Anticommuting sets for the Majorana–Hubbard model on a graph of eight sites and twelve bonds

The γᵢ are Hermitian, with γᵢγⱼ + γⱼγᵢ = 2δᵢⱼ, and act on 16 states, of both fermion parities. A string is a Hermitian product such as iγ₁γ₂, and squares to 1. Enclose the lowest eigenvalue E₀ of
  H = 3iγ₁γ₂ + iγ₂γ₃ + iγ₂γ₄ + iγ₂γ₅ + iγ₃γ₅ + iγ₃γ₆ + iγ₃γ₇ + iγ₄γ₅ + iγ₄γ₆ + iγ₄γ₇ + iγ₅γ₇ + 3iγ₇γ₈ + 3γ₂γ₃γ₄γ₆ + γ₂γ₃γ₄γ₇ + 2γ₃γ₄γ₅γ₆ + 3γ₃γ₄γ₆γ₇

Bounds are rounded outwards (lower ones down, upper ones up). Percentages come from the rounded numbers as printed.

Giving each term its own lowest eigenvalue, E₀ ≥ −25. These terms anticommute:
  iγ₁γ₂ with iγ₂γ₃, iγ₂γ₄, iγ₂γ₅, γ₂γ₃γ₄γ₆, γ₂γ₃γ₄γ₇
  iγ₂γ₃ with iγ₂γ₄, iγ₂γ₅, iγ₃γ₅, iγ₃γ₆, iγ₃γ₇, γ₃γ₄γ₅γ₆, γ₃γ₄γ₆γ₇
  iγ₂γ₄ with iγ₂γ₅, iγ₄γ₅, iγ₄γ₆, iγ₄γ₇, γ₃γ₄γ₅γ₆, γ₃γ₄γ₆γ₇
  iγ₂γ₅ with iγ₃γ₅, iγ₄γ₅, iγ₅γ₇, γ₂γ₃γ₄γ₆, γ₂γ₃γ₄γ₇, γ₃γ₄γ₅γ₆
  iγ₃γ₅ with iγ₃γ₆, iγ₃γ₇, iγ₄γ₅, iγ₅γ₇, γ₂γ₃γ₄γ₆, γ₂γ₃γ₄γ₇, γ₃γ₄γ₆γ₇
  iγ₃γ₆ with iγ₃γ₇, iγ₄γ₆, γ₂γ₃γ₄γ₇
  iγ₃γ₇ with iγ₄γ₇, iγ₅γ₇, iγ₇γ₈, γ₂γ₃γ₄γ₆, γ₃γ₄γ₅γ₆
  iγ₄γ₅ with iγ₄γ₆, iγ₄γ₇, iγ₅γ₇, γ₂γ₃γ₄γ₆, γ₂γ₃γ₄γ₇, γ₃γ₄γ₆γ₇
  iγ₄γ₆ with iγ₄γ₇, γ₂γ₃γ₄γ₇
  iγ₄γ₇ with iγ₅γ₇, iγ₇γ₈, γ₂γ₃γ₄γ₆, γ₃γ₄γ₅γ₆
  iγ₅γ₇ with iγ₇γ₈, γ₂γ₃γ₄γ₇, γ₃γ₄γ₅γ₆, γ₃γ₄γ₆γ₇
  iγ₇γ₈ with γ₂γ₃γ₄γ₇, γ₃γ₄γ₆γ₇
  γ₂γ₃γ₄γ₆ with γ₂γ₃γ₄γ₇, γ₃γ₄γ₅γ₆, γ₃γ₄γ₆γ₇
  γ₂γ₃γ₄γ₇ with γ₃γ₄γ₆γ₇
  γ₃γ₄γ₅γ₆ with γ₃γ₄γ₆γ₇
A sum Σ aP of mutually anticommuting strings squares to Σ a², so it is at least −√(Σ a²). Splitting the terms into such groups,
  3iγ₁γ₂ + iγ₂γ₃ + iγ₂γ₄ + iγ₂γ₅ ≥ −√(9 + 1 + 1 + 1) = −2√3
  iγ₃γ₅ + iγ₃γ₆ ≥ −√(1 + 1) = −√2
  iγ₄γ₅ + iγ₄γ₆ ≥ −√(1 + 1) = −√2
  3γ₂γ₃γ₄γ₆ + 2γ₃γ₄γ₅γ₆ + iγ₃γ₇ + iγ₄γ₇ ≥ −√(9 + 4 + 1 + 1) = −√15
  γ₂γ₃γ₄γ₇ + iγ₅γ₇ + 3γ₃γ₄γ₆γ₇ + 3iγ₇γ₈ ≥ −√(1 + 1 + 9 + 9) = −2√5
and E₀ ≥ −2√2 − 2√3 − 2√5 − √15 ≥ −14.6377.

Putting a = ⟨P⟩ gives Σ⟨P⟩² ≤ 1 on any such set. These inequalities can be added with weights, even where the sets overlap. The weighted sets
  5 × {iγ₁γ₂, iγ₂γ₃, iγ₂γ₄, iγ₂γ₅}
  5 × {iγ₃γ₇, iγ₄γ₇, γ₂γ₃γ₄γ₆, γ₃γ₄γ₅γ₆}
  2 × {iγ₁γ₂, iγ₂γ₅, γ₂γ₃γ₄γ₆, γ₂γ₃γ₄γ₇}
  3 × {iγ₃γ₆, iγ₄γ₆, γ₂γ₃γ₄γ₇}
  4 × {iγ₃γ₅, iγ₄γ₅, γ₂γ₃γ₄γ₆, γ₂γ₃γ₄γ₇, γ₃γ₄γ₆γ₇}
  7 × {iγ₅γ₇, iγ₇γ₈, γ₂γ₃γ₄γ₇, γ₃γ₄γ₆γ₇}
add up to 7⟨iγ₁γ₂⟩² + 5⟨iγ₂γ₃⟩² + 5⟨iγ₂γ₄⟩² + 7⟨iγ₂γ₅⟩² + 4⟨iγ₃γ₅⟩² + 3⟨iγ₃γ₆⟩² + 5⟨iγ₃γ₇⟩² + 4⟨iγ₄γ₅⟩² + 3⟨iγ₄γ₆⟩² + 5⟨iγ₄γ₇⟩² + 7⟨iγ₅γ₇⟩² + 7⟨iγ₇γ₈⟩² + 11⟨γ₂γ₃γ₄γ₆⟩² + 16⟨γ₂γ₃γ₄γ₇⟩² + 5⟨γ₃γ₄γ₅γ₆⟩² + 11⟨γ₃γ₄γ₆γ₇⟩² ≤ 26. By Cauchy–Schwarz, with each squared coupling divided by its coefficient in that sum,
  ⟨H⟩² ≤ 26·(9/7 + 1/5 + 1/5 + 1/7 + 1/4 + 1/3 + 1/5 + 1/4 + 1/3 + 1/5 + 1/7 + 9/7 + 9/11 + 1/16 + 4/5 + 9/11) = 1759199/9240,
so E₀ ≥ −13.7982.

For an upper bound, start from the state with iγ₁γ₂ = iγ₄γ₅ = iγ₃γ₆ = iγ₇γ₈ = −1. With c = cos θ and s = sin θ, U = exp(iθG/2) has U†PU = cP + i·sPG if P anticommutes with G. Apply U in turn for
  G = iγ₁γ₄, c₁ = 24/25, s₁ = 7/25
  G = γ₃γ₄γ₆γ₈, c₂ = 24/25, s₂ = 7/25
  G = iγ₃γ₄, c₃ = 12/13, s₃ = 5/13
  G = iγ₃γ₈, c₄ = 24/25, s₄ = 7/25
Only products of the fixed strings have nonzero means in the starting state, so ⟨iγ₁γ₂⟩ = −c₁ = −24/25, ⟨iγ₂γ₃⟩ = −s₁c₂s₃c₄ + s₁s₂s₄ = −15701/203125, ⟨iγ₂γ₄⟩ = s₁c₂c₃ = 2016/8125, ⟨iγ₂γ₅⟩ = ⟨iγ₅γ₇⟩ = 0, ⟨iγ₃γ₅⟩ = c₁c₂s₃c₄ − c₁s₂s₄ = 53832/203125, ⟨iγ₃γ₆⟩ = −c₃c₄ = −288/325, ⟨iγ₃γ₇⟩ = −s₂s₃c₄ − c₂s₄ = −3024/8125, ⟨iγ₄γ₅⟩ = −c₁c₂c₃ = −6912/8125, ⟨iγ₄γ₆⟩ = −s₃ = −5/13, ⟨iγ₄γ₇⟩ = s₂c₃ = 84/325, ⟨iγ₇γ₈⟩ = −c₂c₄ + s₂s₃s₄ = −7243/8125, ⟨γ₂γ₃γ₄γ₆⟩ = −s₁c₂c₄ + s₁s₂s₃s₄ = −50701/203125, ⟨γ₂γ₃γ₄γ₇⟩ = −s₁c₃s₄ = −588/8125, ⟨γ₃γ₄γ₅γ₆⟩ = −c₁c₂c₄ + c₁s₂s₃s₄ = −173832/203125, ⟨γ₃γ₄γ₆γ₇⟩ = −s₂c₄ − c₂s₃s₄ = −3024/8125. This gives ⟨H⟩ = 3·(−24/25) − 15701/203125 + 2016/8125 + 53832/203125 − 288/325 − 3024/8125 − 6912/8125 − 5/13 + 84/325 + 3·(−7243/8125) + 3·(−50701/203125) − 588/8125 + 2·(−173832/203125) + 3·(−3024/8125) ≤ −11.0030.

Hence −13.7982 ≤ E₀ ≤ −11.0030, a gap of 25% of the trial energy's depth below the spectrum's mean (at 0). Numerically (uncertified) E₀ ≈ −11.5524, so the lower bound has 80% of the slack. In the numerical ground state the sets have Σ⟨P⟩² ≈ 0.97, 0.91, 0.93, 0.92, 0.96, 0.94. Equality in the bound would need, among other things, ⟨iγ₃γ₅⟩ ≈ −0.47, ⟨iγ₂γ₄⟩ ≈ −0.38 and ⟨iγ₄γ₇⟩ ≈ −0.38, where that state has 0.46, 0.21 and 0.10.